Rydberg blockade on a 17-site patch of the square lattice, at detuning Δ = 1

17 atoms sit on a square grid of spacing 1 (dots are empty):
  .  .  .  .  1
  .  2  3  4  5
  .  6  7  8  9
  . 10 11 12 13
 14 15 16 17  .
A radius of 2.1 blockades 59 pairs. No such pair may be doubly excited. In units of half the Rabi frequency, H = −Σ σˣᵢ − Δk on the allowed configurations, where k counts excited atoms and Δ = 1. Bound the lowest energy E₀.

Bounds, including those on Hψ/ψ, ⟨k⟩ and the cliques' levels, are rounded outwards (lower ones down, upper ones up). Widths come from the printed bounds.

Keeping the blockade only inside the cliques {1,4,5,9}, {2,3,6,7}, {8,11,12,13,17}, {10,14,15,16} enlarges the space, which can only lower the energy. Each clique is then a superatom whose drive grows as √size, with lowest level −(1 + √(1 + 4×5))/2 > −2.792 and −(1 + √(1 + 4×4))/2 > −2.562, so E₀ ≥ −2.792 − 3×2.562 = −10.478.

Off-diagonal elements are ≤ 0, so E₀ ≥ min Hψ/ψ for any ψ > 0 (Barta). The N(k) configurations with k excitations leave at most F(k) atoms free to be excited. Take ψ = 0.64ᵏ. Then Hψ/ψ (last column) is lowest for an excited set that leaves the most free:
k | N | such a set | its free atoms | F | −k/0.64 − k − 0.64F ≥
0 | 1 | {} | {1…17} | 17 | −10.88
1 | 17 | {1} | {2,3,6,7,8,10…17} | 13 | −10.89
2 | 77 | {1,14} | {2,3,6,7,8,11,12,13,17} | 9 | −10.89
3 | 107 | {1,2,14} | {8,11,12,13,17} | 5 | −10.89
4 | 40 | {1,2,8,14} | {} | 0 | −10.25
So this ψ gives E₀ ≥ −10.89. From above, ψ = 0.65ᵏ weights the rows by N×0.4225ᵏ ≈ 1, 7.18, 13.7, 8.07, 1.27. The unrounded weights give ⟨k⟩ ≥ 2.0459, so E₀ ≤ −(1 + 2/0.65)⟨k⟩ ≤ −8.34.

Now let ψ be any function of k. Barta gives E₀ ≥ −10.78 if every ratio r(k) = ψ(k+1)/ψ(k) has F(k)r(k) ≤ 10.78 − k − k/r(k−1). Rounding each down:
  r(0) = 10.78/17 → 0.634
  r(1) = (10.78 − 1 − 1/0.634)/13 → 0.63
  r(2) = (10.78 − 2 − 2/0.63)/9 → 0.622
  r(3) = (10.78 − 3 − 3/0.622)/5 → 0.591
and finally 10.78 − 4 − 4/0.591 ≈ 0.012 ≥ 0. This is a tridiagonal eigenproblem with squared off-diagonals (k+1)F(k) = 17, 26, 27, 20. Rayleigh's upper bound replaces F(k) by its mean (k+1)N(k+1)/N(k), giving 17, 2²×77/17 ≈ 18.1, 3²×107/77 ≈ 12.5, 4²×40/107 ≈ 5.98.

Or each excited atom brings its own factor:
atoms | neighbours | factor | true occupation ≈
1, 14 | 1: {4,5,9} | 0.7 | 0.45
2 | 2: {3,4,6,7,10} | 0.71 | 0.26
5, 15 | 5: {1,3,4,8,9,13} | 0.64 | 0.08
13, 17 | 13: {5,8,9,11,12,17} | 0.66 | 0.19
3, 6 | 3: {2,4…8,11} | 0.65 | 0.13
9, 16 | 9: {1,4,5,7,8,12,13} | 0.64 | 0.06
4, 10 | 4: {1,2,3,5,7,8,9,12} | 0.55 | 0.03
12 | 12: {4,7…11,13,16,17} | 0.52 | 0.10
7 | 7: {2,3,4,6,8…12,16} | 0.52 | 0.05
8, 11 | 8: {3…7,9,11,12,13,17} | 0.49 | 0.04
Of the 242 configurations, none is worse than the first of these three:
  {2,5,12,15} excited, none free: −4 − 1/0.71 − 2/0.64 − 1/0.52 ≥ −10.457
  {5,6,12,14} excited, none free: −4 − 1/0.64 − 1/0.65 − 1/0.52 − 1/0.7 ≥ −10.453
  {2,9,11,14} excited, none free: −4 − 1/0.71 − 1/0.64 − 1/0.49 − 1/0.7 ≥ −10.441
So E₀ ≥ −10.457, against −10.89 with one factor.

Barta's and Rayleigh's bounds, each optimized separately, with parameters counted after symmetry and widths relative to the 4.8533 that driving provably gains below −4:
  ψ(k), from the two tridiagonal eigenvalues (4 parameters): [−10.7734, −8.4235], 48%
  a factor per excited atom (10 parameters): [−10.4276, −8.7837], 34%
  × a function of k (13 parameters): [−9.6970, −8.7985], 19%
  × a factor per free atom (22 parameters): [−9.0970, −8.8467], 5.2%
  × pair factors at distance 2 in the blockade graph (50 parameters): [−8.9786, −8.8499], 2.7%
  eigenvector (all 242 configurations): [−8.8534, −8.8533]

Elsewhere ψ(k) gives [−3.53, −3.15] at Δ = −4, [−8.46, −6.63] at Δ = 0, [−13.51, −10.89] at Δ = 2 and [−80.99, −80.29] at Δ = 20. For large Δ the ends approach −4Δ − 20/Δ and −4Δ − 5.98/Δ.